The Neumann gap of a polyomino of 17 squares

· · · A · ·
· · · B C ·
· D E F G H
I J K L · ·
M N O · · ·
P Q · · · ·

With ∂ψ/∂n = 0 on the boundary of these 17 unit squares, the continuum −∇² has λ₁ = 0. Bound λ₂. Where is its eigenfunction steepest?

Bounds are rounded outwards (lower ones down, upper ones up). Widths come from the printed bounds.

Let m be the mean of ψ on a square. Over adjacent pairs, Σ(m − m′)² ≤ ∫|∇ψ|², and the variance within the squares is at most ∫|∇ψ|²/π². Adding the variances between and within them gives 1/λ₂ ≤ 1/a + 1/π², where a is the gap of the squares' graph Laplacian.

Dropping CG, DJ, FL, MN, NO and PQ leaves a tree. Join every pair of squares by its path. By Cauchy–Schwarz, 17/a is at most the largest total length of the paths through one link.

link | smaller side | sizes | each side's summed distances to it | total length
EK | ABCDEFGH | 8, 9 | 15, 17 | 8×9 + 9×15 + 8×17 = 343
EF | ABCFGH | 6, 11 | 8, 27 | 6×11 + 11×8 + 6×27 = 316
JK | IJMNPQ | 6, 11 | 9, 25 | 6×11 + 11×9 + 6×25 = 315
IJ | IMP | 3, 14 | 3, 39 | 3×14 + 14×3 + 3×39 = 201
BF | ABC | 3, 14 | 2, 41 | 3×14 + 14×2 + 3×41 = 193
IM | MP | 2, 15 | 1, 53 | 2×15 + 15×1 + 2×53 = 151
FG | GH | 2, 15 | 1, 43 | 2×15 + 15×1 + 2×43 = 131
JN | NQ | 2, 15 | 1, 42 | 2×15 + 15×1 + 2×42 = 129
MP | P | 1, 16 | 0, 68 | 16 + 68 = 84
GH | H | 1, 16 | 0, 58 | 16 + 58 = 74
NQ | Q | 1, 16 | 0, 57 | 16 + 57 = 73
AB | A | 1, 16 | 0, 56 | 16 + 56 = 72
BC | C | 1, 16 | 0, 56 | 16 + 56 = 72
DE | D | 1, 16 | 0, 40 | 16 + 40 = 56
KL | L | 1, 16 | 0, 39 | 16 + 39 = 55
KO | O | 1, 16 | 0, 39 | 16 + 39 = 55

So a ≥ 17/343 and λ₂ ≥ 0.0493. The full Laplacian has the diagonal (1, 3, 2, 2, 3, 4, 3, 1, 2, 4, 4, 2, 3, 4, 2, 2, 2). With 0.157 taken off it, the pivots are 0.843, 1.66, 1.24, 1.84, 2.30, 2.51, 1.16, −0.022, 1.84, 3.24, 5.49, 8.04, 2.18, 2.78, 1.16, 1.22, 0.0046. Only H's is negative, so a > 0.157 and λ₂ ≥ 0.154. From above, try a bilinear ψ with these corner values:

  ·   ·   ·  23  23   ·   ·
  ·   ·   ·  21  20  20   ·
  ·  −6  −3  10  17  20  23
−15 −11  −5   3  11  21  23
−16 −15 −10  −3   3   ·   ·
−19 −18 −14 −10   ·   ·   ·
−20 −19 −19   ·   ·   ·   ·

Summed from A to Q, ∫|∇ψ|² = (40 + 412 + 36 + 204 + 808 + 592 + 340 + 40 + 84 + 304 + 520 + 592 + 60 + 196 + 372 + 12 + 94)/6 = 2353/3, ∫ψ² = (17050 + 10594 + 13356 + 1506 + 454 + 4078 + 10870 + 17050 + 7350 + 3934 + 766 + 736 + 10434 + 7408 + 3264 + 13002 + 11068)/36 = 33230/9 and ∫ψ = 1/2. Without its mean, ψ gives λ₂ ≤ 0.213. On triangles of diameter h, Crouzeix–Raviart elements with Liu's correction, and conforming linear ones, give these lower and upper bounds:

h | edges | lower | upper | width/upper | time
1 | 114 | 0.169 | 0.214 | 21% | 7 ms
1/2 | 432 | 0.181 | 0.199 | 9.0% | 20 ms
1/4 | 1680 | 0.1862 | 0.1927 | 3.4% | 40 ms
1/8 | 6624 | 0.1880 | 0.1906 | 1.4% | 0.3 s (also bounding λ₃ to λ₆)

As the last mesh also gives λ₃ ≥ 0.752, the level is simple. An accurate trial state spends these percentages of its kinetic energy in each square, uncertified:

 ·  ·  ·  1  ·  ·
 ·  ·  ·  8  1  ·
 ·  4 15 18  7  1
 2  7 12 11  ·  ·
 1  5  6  ·  ·  ·
<1  1  ·  ·  ·  ·

E, F and K take 45% of it, on 18% of the area.